Rotating before bounding: five Pauli strings on two qubits

Each site has a spin ½ with Pauli matrices X, Y, Z, and a string is a product of these. Enclose the lowest eigenvalue E₀ of
  (a) H = −Z₂ − X₁X₂ + X₁Z₂ + Z₁Z₂ − Z₁Y₂
  (b) H = 2Z₂ − 3X₁X₂ − X₁Z₂ + 2Z₁Z₂ + Z₁Y₂
  (c) H = 3Z₂ − 3X₁X₂ + X₁Z₂ − 3Z₁Z₂ + 4Z₁Y₂
  (d) H = Z₂ − 3X₁X₂ − 2X₁Z₂ − 2Z₁Z₂ − Z₁Y₂

Bounds, including intermediate ones, are rounded outwards (lower ones down, upper ones up). Percentages come from the rounded numbers as printed.

(a) A sum Σ aP of mutually anticommuting strings squares to Σ a², so it is at least −√(Σ a²). Splitting the terms into such groups,
  −Z₂ − Z₁Y₂ ≥ −√(1 + 1) = −√2
  X₁Z₂ + Z₁Z₂ ≥ −√(1 + 1) = −√2
  −X₁X₂ ≥ −1
and E₀ ≥ −1 − 2√2 ≥ −3.8285.

A unitary U = exp(iθG/2) keeps the spectrum but changes this bound, so G and θ can be chosen to improve it. A string P that anticommutes with G becomes U†PU = cP + i·sPG, where c = cos θ and s = sin θ. G = Y₁ with c = 0.6, s = −0.8 sends
  −X₁X₂ → −0.6X₁X₂ − 0.8Z₁X₂, X₁Z₂ → 0.6X₁Z₂ + 0.8Z₁Z₂, Z₁Z₂ → 0.6Z₁Z₂ − 0.8X₁Z₂, −Z₁Y₂ → −0.6Z₁Y₂ + 0.8X₁Y₂
and gives H′ = −Z₂ − 0.6X₁X₂ − 0.8Z₁X₂ − 0.2X₁Z₂ + 1.4Z₁Z₂ − 0.6Z₁Y₂ + 0.8X₁Y₂.

Grouping again,
  −0.6X₁X₂ − Z₂ + 0.8X₁Y₂ ≥ −1.415
  −0.8Z₁X₂ + 1.4Z₁Z₂ − 0.6Z₁Y₂ ≥ −1.721
  −0.2X₁Z₂ ≥ −0.2
so E₀ ≥ −3.336.

For an upper bound, use the original H and take the state (unnormalized, with Z = 1 on ↑):
  (3 + 2i)|↑↑⟩ + (−3 + 2i)|↑↓⟩ − 7|↓↑⟩ + 2i|↓↓⟩ on sites 1 and 2, with ⟨Z₂⟩ = 45/79, ⟨X₁X₂⟩ = 50/79, ⟨X₁Z₂⟩ = −50/79, ⟨Z₁Y₂⟩ = 52/79, ⟨Z₁Z₂⟩ = −45/79
This gives ⟨H⟩ = −45/79 − 50/79 − 50/79 − 45/79 − 52/79 = −242/79 ≤ −3.0632.

Hence −3.336 ≤ E₀ ≤ −3.0632, a gap of 8.9% of the trial energy's depth below the spectrum's mean (at 0). Numerically (uncertified) E₀ ≈ −3.0777, so the lower bound has 95% of the slack.

(b) Grouping the terms,
  −3X₁X₂ + 2Z₂ ≥ −√(9 + 4) = −√13
  2Z₁Z₂ + Z₁Y₂ ≥ −√(4 + 1) = −√5
  −X₁Z₂ ≥ −1
and E₀ ≥ −1 − √5 − √13 ≥ −6.8417.

G = Y₂ with c = 0.96, s = 0.28 sends
  2Z₂ → 1.92Z₂ + 0.56X₂, −3X₁X₂ → −2.88X₁X₂ + 0.84X₁Z₂, −X₁Z₂ → −0.96X₁Z₂ − 0.28X₁X₂, 2Z₁Z₂ → 1.92Z₁Z₂ + 0.56Z₁X₂
and gives H′ = 1.92Z₂ + 0.56X₂ − 3.16X₁X₂ − 0.12X₁Z₂ + 1.92Z₁Z₂ + 0.56Z₁X₂ + Z₁Y₂.

Grouping again,
  0.56X₂ + 1.92Z₁Z₂ + Z₁Y₂ ≥ −2.237
  −3.16X₁X₂ + 0.56Z₁X₂ + 1.92Z₂ ≥ −3.74
  −0.12X₁Z₂ ≥ −0.12
so E₀ ≥ −6.097.

For an upper bound, use the original H and take the state:
  i|↑↑⟩ + 6|↑↓⟩ + 3|↓↑⟩ + (−1 + i)|↓↓⟩ on sites 1 and 2, with ⟨Z₂⟩ = −7/12, ⟨X₁X₂⟩ = 19/24, ⟨X₁Z₂⟩ = 1/4, ⟨Z₁Y₂⟩ = −3/8, ⟨Z₁Z₂⟩ = −7/8
This gives ⟨H⟩ = 2·(−7/12) − 3·(19/24) − 1/4 + 2·(−7/8) − 3/8 = −71/12 ≤ −5.9166.

Hence −6.097 ≤ E₀ ≤ −5.9166, a gap of 3.0% of the trial energy's depth below the spectrum's mean (at 0). Numerically E₀ ≈ −5.9370, so the lower bound has 89% of the slack.

(c) Grouping the terms,
  −3X₁X₂ + 3Z₂ ≥ −√(9 + 9) = −3√2
  −3Z₁Z₂ + 4Z₁Y₂ ≥ −√(9 + 16) = −5
  X₁Z₂ ≥ −1
and E₀ ≥ −6 − 3√2 ≥ −10.2427.

G = Z₁X₂ with c = 0.6, s = 0.8 sends
  3Z₂ → 1.8Z₂ − 2.4Z₁Y₂, −3X₁X₂ → −1.8X₁X₂ − 2.4Y₁, −3Z₁Z₂ → −1.8Z₁Z₂ + 2.4Y₂, 4Z₁Y₂ → 2.4Z₁Y₂ + 3.2Z₂
and gives H′ = 5Z₂ − 1.8X₁X₂ − 2.4Y₁ + X₁Z₂ − 1.8Z₁Z₂ + 2.4Y₂.

Grouping again,
  −2.4Y₁ + X₁Z₂ − 1.8Z₁Z₂ ≥ −3.163
  −1.8X₁X₂ + 5Z₂ + 2.4Y₂ ≥ −5.831
so E₀ ≥ −8.994.

For an upper bound, use the original H and take the state:
  (3 + i)|↑↑⟩ + (1 − 2i)|↑↓⟩ − 2i|↓↑⟩ + 6|↓↓⟩ on sites 1 and 2, with ⟨Z₂⟩ = −27/55, ⟨X₁X₂⟩ = 4/5, ⟨X₁Z₂⟩ = −16/55, ⟨Z₁Y₂⟩ = −38/55, ⟨Z₁Z₂⟩ = 37/55
This gives ⟨H⟩ = 3·(−27/55) − 3·(4/5) − 16/55 − 3·(37/55) + 4·(−38/55) = −492/55 ≤ −8.9454.

Hence −8.994 ≤ E₀ ≤ −8.9454, a gap of 0.54% of the trial energy's depth below the spectrum's mean (at 0). Numerically E₀ ≈ −8.9659, so the lower bound has 58% of the slack.

(d) Grouping the terms,
  −3X₁X₂ − 2X₁Z₂ ≥ −√(9 + 4) = −√13
  −2Z₁Z₂ − Z₁Y₂ ≥ −√(4 + 1) = −√5
  Z₂ ≥ −1
and E₀ ≥ −1 − √5 − √13 ≥ −6.8417.

G = Y₂ with c = 0.6, s = −0.8 sends
  Z₂ → 0.6Z₂ − 0.8X₂, −3X₁X₂ → −1.8X₁X₂ − 2.4X₁Z₂, −2X₁Z₂ → −1.2X₁Z₂ + 1.6X₁X₂, −2Z₁Z₂ → −1.2Z₁Z₂ + 1.6Z₁X₂
and gives H′ = 0.6Z₂ − 0.8X₂ − 0.2X₁X₂ − 3.6X₁Z₂ − 1.2Z₁Z₂ + 1.6Z₁X₂ − Z₁Y₂.

Grouping again,
  −0.8X₂ − 3.6X₁Z₂ − 1.2Z₁Z₂ ≥ −3.879
  −0.2X₁X₂ ≥ −0.2
  1.6Z₁X₂ + 0.6Z₂ − Z₁Y₂ ≥ −1.98
so E₀ ≥ −6.059.

For an upper bound, use the original H and take the state:
  (4 + i)|↑↑⟩ + (−2 + i)|↑↓⟩ + i|↓↑⟩ + 6|↓↓⟩ on sites 1 and 2, with ⟨Z₂⟩ = −23/59, ⟨X₁X₂⟩ = 50/59, ⟨X₁Z₂⟩ = 26/59, ⟨Z₁Y₂⟩ = 24/59, ⟨Z₁Z₂⟩ = 47/59
This gives ⟨H⟩ = −23/59 − 3·(50/59) − 2·(26/59) − 2·(47/59) − 24/59 = −343/59 ≤ −5.8135.

Hence −6.059 ≤ E₀ ≤ −5.8135, a gap of 4.2% of the trial energy's depth below the spectrum's mean (at 0). Numerically E₀ ≈ −5.8395, so the lower bound has 89% of the slack.